The scattering parameter of the finite-range potential (1 − √r)² in two dimensions, |m| = 1, bounded by its Born series

In the continuum in two dimensions, H = −∇² + g v(r) (ħ = 1, mass ½), with v(r) = (1 − √r)² for r < 1 and v = 0 beyond. At zero energy and |m| = 1 the radial function R approaches r − a/r. How tightly do N Born terms confine a at g = −84 and g = 600, and what changes with |m| = 2?

Bounds are rounded outwards (lower ones down, upper ones up), as is the limit on the eigenvalues x, but coefficients in formulas go to the nearest. Percentages, except shares of μ, come from the printed numbers.

Expand R/r = Σ(−g)ⁿfₙ from the free solution f₀ = 1. Later orders are bounded and solve −fₙ₊₁″ − 3fₙ₊₁′/r = v fₙ with fₙ₊₁′(1) = −2fₙ₊₁(1). Then a = m₀g − m₁g² + m₂g³ − …, with mₙ = fₙ₊₁(1).

v f₀ = 1 − 2√r + r
f₁ = 1/60 − r²/8 + 8r^(5/2)/45 − r³/15
m₀ = 1/360 ≈ 0.002777778
v f₁ = 1/60 − √r/30 + r/60 − r²/8 + 77r^(5/2)/180 − 197r³/360 + 14r^(7/2)/45 − r⁴/15
f₂ = 269/1425600 − r²/480 + 2r^(5/2)/675 − r³/900 + r⁴/192 − 77r^(9/2)/5265 + 197r⁵/12600 − 56r^(11/2)/7425 + r⁶/720
m₁ = 11/491400 ≈ 0.00002238502
m₂ ≈ 2.042848×10⁻⁷, m₃ ≈ 1.915714×10⁻⁹, m₄ ≈ 1.809110×10⁻¹¹, m₅ ≈ 1.711717×10⁻¹³, m₆ ≈ 1.620441×10⁻¹⁵

These are moments of a positive measure μ on the eigenvalues x of the Birman–Schwinger kernel K = √v (−∇²)⁻¹ √v, and a = ∫ g dμ/(1 + gx). Here Tr K = 1/60 ≈ 0.016667 and Tr K² = 71/712800 ≈ 0.000099607, which exceeds each x², so 0 < x < 1/100. For g > −100, Jensen's inequality for dμ shows that (g/360)/(1 + 11g/1365) is below a for repulsion and above it for attraction. For x dμ it gives a ≤ g/360 − (11g²/491400)/(1 + 0.00912596g). For (1 − 100x)dμ, whose mean is (m₁ − 100m₂)/(m₀ − 100m₁) ≈ 0.00362810, it gives a ≥ 0.000846333g/(1 + 0.00362810g) + 0.00193144g/(1 + g/100). With m₀m₂ − m₁² ≈ 6.6369×10⁻¹¹, m₀m₃ − m₁m₂ ≈ 7.4851×10⁻¹³ and m₁m₃ − m₂² ≈ 1.1510×10⁻¹⁵, the two-point Gauss rule sharpens the first formula to (g/360 + 8.94296×10⁻⁶ g²)/(1 + 0.0112781g + 0.0000173431g²). Decimals are shown rounded, while these formulas, the Born sums and the bounds use unrounded ones. The tables use such rules for N moments, fixing nodes at the ends of the range as needed (Radau, Lobatto), and gaps are relative to a as found by direct integration.

At g = −84 the sector has no bound state, since 84 < 100:
N | Born sum | lower | upper | gap
1 | −0.2333 | −1.459 | −0.233 | 125%
2 | −0.3913 | −1.221 | −0.722 | 51%
3 | −0.5124 | −1.117 | −0.910 | 21%
4 | −0.6077 | −1.061 | −0.9726 | 9.0%
5 | −0.6834 | −0.994 | −0.97681 | 1.8%
6 | −0.7435 | −0.9790 | −0.977193 | 0.18%
7 | −0.7913 | −0.977267 | −0.97720546 | 0.0063%
Direct integration (uncertified) gives −0.97720603, so the four-term sum misses by 38% and the Gauss rule by 0.47%.

At g = 600 the series diverges, its radius being below m₀/m₁ ≈ 124.1:
N | Born sum | lower | upper | gap
1 | 1.667 | 0.238 | 1.67 | 403%
2 | −6.392 | 0.285 | 0.516 | 65%
3 | 37.73 | 0.325 | 0.423 | 28%
4 | −210.5 | 0.3487 | 0.393 | 12%
5 | 1196 | 0.3504 | 0.3586 | 2.3%
6 | −6790 | 0.35532 | 0.3579 | 0.73%
7 | 38570 | 0.35539 | 0.355712 | 0.091%
Direct integration (uncertified) gives 0.355637, so the upper bound has 84% of the slack at N = 4. The hard sphere's a ≤ 1 beats the upper bound up to N = 1.

With |m| = 2, R approaches r² − a/r², R/r² = Σ(−g)ⁿfₙ, f₀ = 1 and −fₙ₊₁″ − 5fₙ₊₁′/r = v fₙ with fₙ₊₁′(1) = −4fₙ₊₁(1):
v f₀ = 1 − 2√r + r
f₁ = 1/120 − r²/12 + 8r^(5/2)/65 − r³/21
m₀ = 1/2184 ≈ 0.0004578755
v f₁ = 1/120 − √r/60 + r/120 − r²/12 + 113r^(5/2)/390 − 2059r³/5460 + 298r^(7/2)/1365 − r⁴/21
f₂ = 907/21621600 − r²/1440 + r^(5/2)/975 − r³/2520 + r⁴/384 − 226r^(9/2)/29835 + 2059r⁵/245700 − 1192r^(11/2)/285285 + r⁶/1260
m₁ = 509/507911040 ≈ 1.002144×10⁻⁶
m₂ ≈ 2.889535×10⁻⁹, m₃ ≈ 9.082567×10⁻¹²
Now Tr K = 1/120 ≈ 0.0083333 and Tr K² = 25/1729728 ≈ 0.000014453, so 0 < x < 1/263. For g > −263, 0.000289073g/(1 + 0.00124643g) + 0.000168802g/(1 + g/263) ≤ a ≤ g/2184 − (509g²/507911040)/(1 + 0.00288335g). At g = −84 that is −0.047956 ≤ a ≤ −0.047792, around the integrated −0.0478680, a gap of 0.34% instead of 21%. The Gauss rule (g/2184 + 8.12028×10⁻⁷ g²)/(1 + 0.00396215g + 2.36115×10⁻⁶ g²) gives a ≤ −0.0478648. Numerically, the largest x is 1/301.1 instead of 1/105.6, and its share of μ 52% instead of 81%.